Dicke model of 20 + 20 qubits with a diamagnetic term and a direct dipole coupling

Qubits with Pauli matrices X, Y, Z form groups of N = 20 and 20, and Σₛ sums over group s. They couple to an untruncated mode through q = a + a† and yₛ = ΣₛXᵢ/√Nₛ. In units of a's quantum,
H = a†a + 0.25Σ₁Zᵢ + 2Σ₂Zᵢ + 0.1q² + 0.4qy₁ + 0.5qy₂ + 0.1y₂².
Enclose the ground energy E over all spin sectors, and ⟨q²⟩.

Bounds are rounded outwards (lower ones down, upper ones up), and product states' energies are rounded up. Gaps come from the printed numbers.

With |A|² = A†A, a†a = |a − a†|²/4 + q²/4 − 1/2, so the commuting coordinates x = (q, y₁, y₂) have the potential xᵀKx/4, with K = [1.4, 0.8, 1; 0.8, 0, 0; 1, 0, 0.4]. The qubits' splittings are Δ = 0.5, 4. If each group were an oscillator (Holstein–Primakoff), the squared frequencies would be the eigenvalues of diag(1, 0.5, 4)(K + diag(0, 0.5, 4)), so z³ − 19.25z² + 25.07z + 0.472 = 0 and z ≈ −0.0186, 1.43, 17.8. A negative root means that ⟨X⟩ = 0 is unstable at large N, so there is no estimate. A product state with ⟨X⟩ = 0.402, 0.063, and each mode in its best Gaussian state, gives E ≤ −44.827. Ritz's method on 7936 permutation-symmetric states about ⟨X⟩ = 0 gives E ≤ −45.019, a gain of C ≈ 0.192.

From below, subtract |A|²/4 for one operator A on each mode and each qubit, as if the ground state were a Gaussian in x.
For a: A = (a − a†) + 1.046q + 0.631y₁ + 0.194y₂. Its commutator leaves (1.046 − 1)/2 = 0.023.
For a qubit of group 1: A = −icY + 0.753(X − y₁/√20) + (0.397q + 0.406y₁ − 0.017y₂)/√20. Its own X has the weight 0.753 + (0.406 − 0.753)/20 = 0.73565, so c = 0.5/0.73565 ≈ 0.67967 makes the commutator supply 0.25Z. In the sum over the group, Σ(X − y/√N)² = N − y² and its cross terms cancel, so the group costs 20(c² + 0.753²)/4 ≤ 5.145.
For a qubit of group 2: A = −icY + 1.999(X − y₂/√20) + (0.385q − 0.055y₁ + 2.087y₂)/√20. Its own X has the weight 1.999 + (2.087 − 1.999)/20 = 2.0034, so c = 4/2.0034 ≈ 1.9966, and the cost is 20(c² + 1.999²)/4 ≤ 39.913.
Let W's rows be the linear forms in x that end each A. What is left of K is
K + diag(0, 0.753², 1.999²) − WᵀW = [0.00005, −0.000033, 0.00033; −0.000033, 0.000987, −0.000727; 0.00033, −0.000727, 0.002507].
That is positive semidefinite, with the nonzero pivots 5.0e-5, 9.7e-4, 6.0e-5, so E ≥ 0.023 − 5.145 − 39.913 = −45.035.

With more digits, and with parts of W left out:
restriction | lower bound | gap/C | time
no x in the mode's A (adiabatic) | −45.422 | 2.1 | 10 ms
W diagonal | −46.394 | 7.2 | 10 ms
no q in the qubits' A | −45.214 | 1.0 | 9 ms
no y in the mode's A | −45.323 | 1.6 | 9 ms
no restriction | −45.033 | 0.073 | 10 ms

Re-optimized squares give H + 0.05q² ≥ −44.936 and H − 0.01q² ≥ −45.061. Subtracting E ≤ −45.019 and dividing shows 1.66 ≤ ⟨q²⟩ ≤ 4.2 in the ground state, where a's vacuum has 1.

With one thing changed, and C taken afresh in each row:
change | product state's ⟨X⟩ | its energy | oscillator estimate | E | gap/C
mode–qubit couplings × 0.25 | 0, 0 | −44.8083920 | −44.8182777 | [−44.8181752, −44.8181736] | 1.6e-4
× 0.5 | 0, 0 | −44.808392 | −44.842766 | [−44.842611, −44.842593] | 5.3e-4
× 0.75 | 0, 0 | −44.80839 | −44.89379 | [−44.89287, −44.89262] | 0.0030
× 1.5 | 0.947, 0.391 | −48.541 | unstable | [−48.707, −48.633] | 0.80
× 2 | 0.99, 0.709 | −59.952 | unstable | [−60.110, −60.020] | 1.3
each N × 4 | 0.4, 0.062 | −179.885 | unstable | [−180.105, −180.069] | 0.20
each N × 20 | 0.4, 0.062 | −900.190 | unstable | [−900.414, −900.351] | 0.39